The mixture A₆B₃ in a three-dimensional trap, with Gaussian forces

Six bosons A of mass 6 and three bosons B of mass 1 move in ℝ³, each with p²/2m + ½mx² (ħ = ω = 1). A pair at distance r has V = 0.2 exp(−r²/4) for AA, V = −0.8 exp(−r²/4) for AB and V = 0.2 exp(−r²/4) for BB. E is the ground-state energy.

Bounds, including those on the pairs' levels, are rounded outwards (lower ones down, upper ones up). The gap and percentages come from the printed numbers.

The total mass is 36 + 3 = 39. Post's identity makes H − 3/2 a sum of pair terms ½wp² + ½kr² + V, with k = mm′/39 and w = (m + m′)²/(39mm′). Bazley's projection certifies their levels.
pair | number | k | w | √(wk) | first order | level ≥
AA | 15 | 12/13 | 4/39 | 0.30769 | 0.4615 + 0.1774 | 0.6384
AB | 18 | 2/13 | 49/234 | 0.17949 | 0.2692 − 0.5450 | −0.3234
BB | 3 | 1/39 | 4/39 | 0.05128 | 0.0769 + 0.1089 | 0.1619
So E ≥ 1.5 + 15 × 0.6384 − 18 × 0.3234 + 3 × 0.1619 = 5.7405.

The internal kinetic energy of A₆ and B₃ can be reshared, since any normalized mix of pᵢ − P/N, pⱼ − P′/N′ and two species' relative momentum is conjugate to r, with P and P′ their total momenta. A share s from N bosons of total mass M gives like pairs w = 4s/M, and n unlike pairs √w = Σ√(s(N − 1)²/Mn) + √((M + M′)²/39MM′n). A gives 0.805 (was 12/13) to AA and 0.195 (was 1/13) to AB; B gives 0.992 (was 12/13) to AB and 0.008 (was 1/13) to BB (0.39 s to optimize).
pair | w, rounded down | √(wk) | first order | level ≥
AA | 0.805 × 1/9 ≥ 0.089444 | 0.2873 | 0.4310 + 0.1787 | 0.6092
AB | [√(0.195 × 25/648) + √(0.992 × 2/27) + √(13/648)]² ≥ 0.24945 | 0.1959 | 0.2939 − 0.5285 | −0.2830
BB | 0.008 × 4/3 ≥ 0.010666 | 0.01654 | 0.0248 + 0.1598 | 0.1343
Now E ≥ 1.5 + 15 × 0.6092 − 18 × 0.2830 + 3 × 0.1343 = 5.9469.

From above take exp(−½Σar²), with a = 0.9 for AA, 0.25 for AB and 0.013 for BB. A pair has ⟨r²⟩ = (3/2)R and ⟨exp(−r²/4)⟩ = (1 + R/4)^(−3/2), where R is its resistance in a network of conductances a. Modes within A have stiffness 6 × 0.9 + 3 × 0.25 = 6.15 and within B have stiffness 6 × 0.25 + 3 × 0.013 = 1.539. Energies are rounded up.
pair | R | (3/4)a(1/m + 1/m′) | (3/4)kR | ⟨V⟩ | all such pairs
AA | 2/6.15 ≈ 0.325203 | 0.22500 | 0.22515 | 0.17788 | 9.42045
AB | (5/6)/6.15 + (2/3)/1.539 + 1/4.500 ≈ 0.7909 | 0.21875 | 0.09126 | −0.61031 | −5.40540
BB | 2/1.539 ≈ 1.2995 | 0.01950 | 0.02500 | 0.13115 | 0.52695
With the centre of mass, E ≤ 6.0420.

So 5.9469 ≤ E ≤ 6.0420. The gap 0.0951 is 0.68% of the trial state's Σ|⟨V⟩| = 14.0, and resharing closed 68% of Post's. Gaussians of the unrounded widths overshoot the reshared levels by totals of 0.0016 for AA, 0.0090 for AB and 0.0840 for BB, leaving 0.0005 for the trial state's extra kinetic energy and rounding. Attraction wins, as E is below the free 13.5. Without the trap this state has internal energy −0.552 or less, so some of the atoms bind by themselves.

Changing only AB gives:
V for AB | A's share to AB | Post | reshared | upper
0.8 exp(−r²/4) | 0.022 | 24.577 | 24.636 | 24.925
−0.4 exp(−r²/4) | 0.139 | 11.253 | 11.345 | 11.420
−1.6 exp(−r²/4) | 0.297 | −5.910 | −5.407 | −5.282